Finite-size gap criteria for a qutrit chain with a matrix-product ground state

On an infinite chain with the states |0⟩, |1⟩, |2⟩, Ω has amplitudes ⋯A(s₁)A(s₂)⋯, where
A(0) = [[1,2], [1,2]]
A(1) = [[0,2], [1,0]]
A(2) = [[2,2], [1,1]]
In H = Σhᵢ, each h projects 2 adjacent sites on the kernel of their density matrix in Ω. Bound the bulk gap Δ.

All bounds are rounded outwards (lower ones down, upper ones up). The percentage width comes from the printed bounds, as does the percentage after “at least”, which is rounded down.

The entries of A(s₁)A(s₂) give the 2-site states that occur in Ω:
(1,1): 3|00⟩ + 2|01⟩ + 4|02⟩ + 2|10⟩ + 2|11⟩ + 2|12⟩ + 4|20⟩ + 2|21⟩ + 6|22⟩
(1,2): 6|00⟩ + 2|01⟩ + 4|02⟩ + 4|10⟩ + 2|12⟩ + 8|20⟩ + 4|21⟩ + 6|22⟩
(2,1): 3|00⟩ + 2|01⟩ + 4|02⟩ + |10⟩ + 2|12⟩ + 2|20⟩ + |21⟩ + 3|22⟩
(2,2): 6|00⟩ + 2|01⟩ + 4|02⟩ + 2|10⟩ + 2|11⟩ + 2|12⟩ + 4|20⟩ + 2|21⟩ + 3|22⟩
They span 4 of 9 dimensions. Products of length 2 span all 2×2 matrices and 3 sites have exactly 4 zero-energy states. So on any longer stretch those differ only by their end indices, and Ω is the infinite chain's only one. The range of h is the orthogonal complement, spanned by these orthogonal vectors (squared norms in brackets):
φ₁ = |01⟩ − |12⟩ (2)
φ₂ = |10⟩ − |21⟩ (2)
φ₃ = |01⟩ − |02⟩ + |12⟩ (3)
φ₄ = |10⟩ − |20⟩ + |21⟩ (3)
φ₅ = 6|00⟩ − 2|01⟩ − 4|02⟩ − 2|10⟩ − 3|11⟩ − 2|12⟩ − 4|20⟩ − 2|21⟩ + 6|22⟩ (129)

H² is H plus anticommutators, and only those of overlapping terms can be negative. Projectors obey {h₁,h₂} ≥ −c(h₁ + h₂), where c² is the largest eigenvalue x < 1 of h₁h₂. Its distinct blocks with such an x above 0:
On the 27 states connected to |000⟩ h₁ and h₂ have ranks 15 and 15; x = 0.833
So c ≤ 0.913: H² ≥ (1 − 2c)H has coefficient −0.826 and fails.

Finite-size criteria. Let εₘ be the least nonzero level of m consecutive terms. Here ε₅ ≥ 0.0766, so for weights wⱼ the translates of (Σwⱼhⱼ)² sum to at least ε₅(Σwⱼ)²H/5, by Cauchy–Schwarz. That sum counts the products of terms n apart with weight qₙ = Σwⱼwⱼ₊ₙ. Compared with q₁H², it lacks only products of commuting terms, which are ≥ 0, and h² = h bounds its excess.
Knabe's flat weights: w = (1, 1, 1, 1, 1), q = (5, 4, 3, 2, 1), so 4H² + H ≥ (5²/5)·0.0766H, which is empty unless ε₅ > 1/5.
Gosset and Mozgunov's j(m + 1 − j): w = (5, 8, 9, 8, 5), q = (259, 224, 154, 80, 25), so 224H² + 35H ≥ (35²/5)·0.0766H, which is empty unless ε₅ > 1/7.

The transfer map E(X) = ΣA(s)XA(s)ᵀ is [[5,6,6,12], [3,4,6,6], [3,6,4,6], [3,3,3,5]] on X₁₁,X₁₂,X₂₁,X₂₂. From (x + 2)(x + 1)(x − 2)(x − 19) = 0 its top eigenvalue is λ = 19, with left eigenvector L = [[3,4], [4,6]] and right R = [[6,4], [4,3]]. The next in modulus is 2, so the correlation length is 0.444.

Upper bound. Superpose, with phases zˣ = e^(ikx), the states in which site x has B in place of A, where B(0) = 2e₁₁, B(1) = e₁₁, B(2) = 2e₁₁ in matrix units eᵢⱼ. A term of H feels only the copies with B under it, and each φ contributes:
φ | N = ⟨φ|BA + zAB⟩ | tr(N†LNR)/‖φ‖²
φ₁ | (−2+z)e₁₁ + 2e₁₂ − ze₂₁ | 9 + 4 cos k
φ₂ | (1−2z)e₁₁ − 2e₁₂ + ze₂₁ | 9 + 4 cos k
φ₃ | (−2−z)e₁₁ + 2e₁₂ + ze₂₁ | 6 − (8/3) cos k
φ₄ | (−1−2z)e₁₁ + 2e₁₂ + ze₂₁ | 6 − (8/3) cos k
φ₅ | (6+6z)e₁₁ − 14e₁₂ − 7ze₂₁ | 264/43 + (400/129) cos k
The sum 1554/43 + (248/43) cos k, over λ²tr(LR) = 24548, is the energy per site: 0.001237 at k = π. Less their component 111/323 along Ω, copies 0,1,2,3 sites apart overlap by 0.00729, −0.000450, 0.00317, −0.000494, and the Fourier sum of all overlaps is the squared norm per site, 0.01565. So Δ ≤ 0.0791. The single mode Σₓe^(ikx)(Oₓ − ⟨O⟩)Ω with O = |0⟩⟨2| and k = π gives 0.319. Optimizing B on 1, 2, 3, 4, 5 sites (8, 24, 72, 216, 648 parameters, 2 s) gives Δ ≤ 0.07395, 0.07388, 0.07387, 0.07387, 0.07387 at k = π.

The lower bounds from each length follow, but no length makes a finite-size criterion positive. A semidefinite program also finds a γ for which H² − γH splits into positive m-term pieces and positive distant products, so Δ ≥ γ.
m | largest matrix | εₘ ≥ | unknowns in the program | γ | seconds
2 | 27 | 0.0873 | 15 | fails (≈ −0.55) | 0.01
3 | 81 | 0.0807 | 276 | 0.0250 | 0.1
4 | 243 | 0.0780 | 3003 | 0.07371 | 11
5 | 729 | 0.0766 | – | not run | 0.5

So 0.07371 ≤ Δ ≤ 0.07387, a width of 0.22% of the upper bound. The level ε₅ exceeds Δ by at least 3.6%.

Multiplying A(0) by t and rebuilding h gives these brackets, from γ on 3 terms and B on 4 sites:
t | correlation length | Δ
1/3 | 0.566 | 0 to 0.0334
1/2 | 0.539 | 0 to 0.0662
1 | 0.444 | 0.0250 to 0.0739
2 | 0.320 | 0.0304 to 0.0373
3 | 0.263 | 0.0158 to 0.0193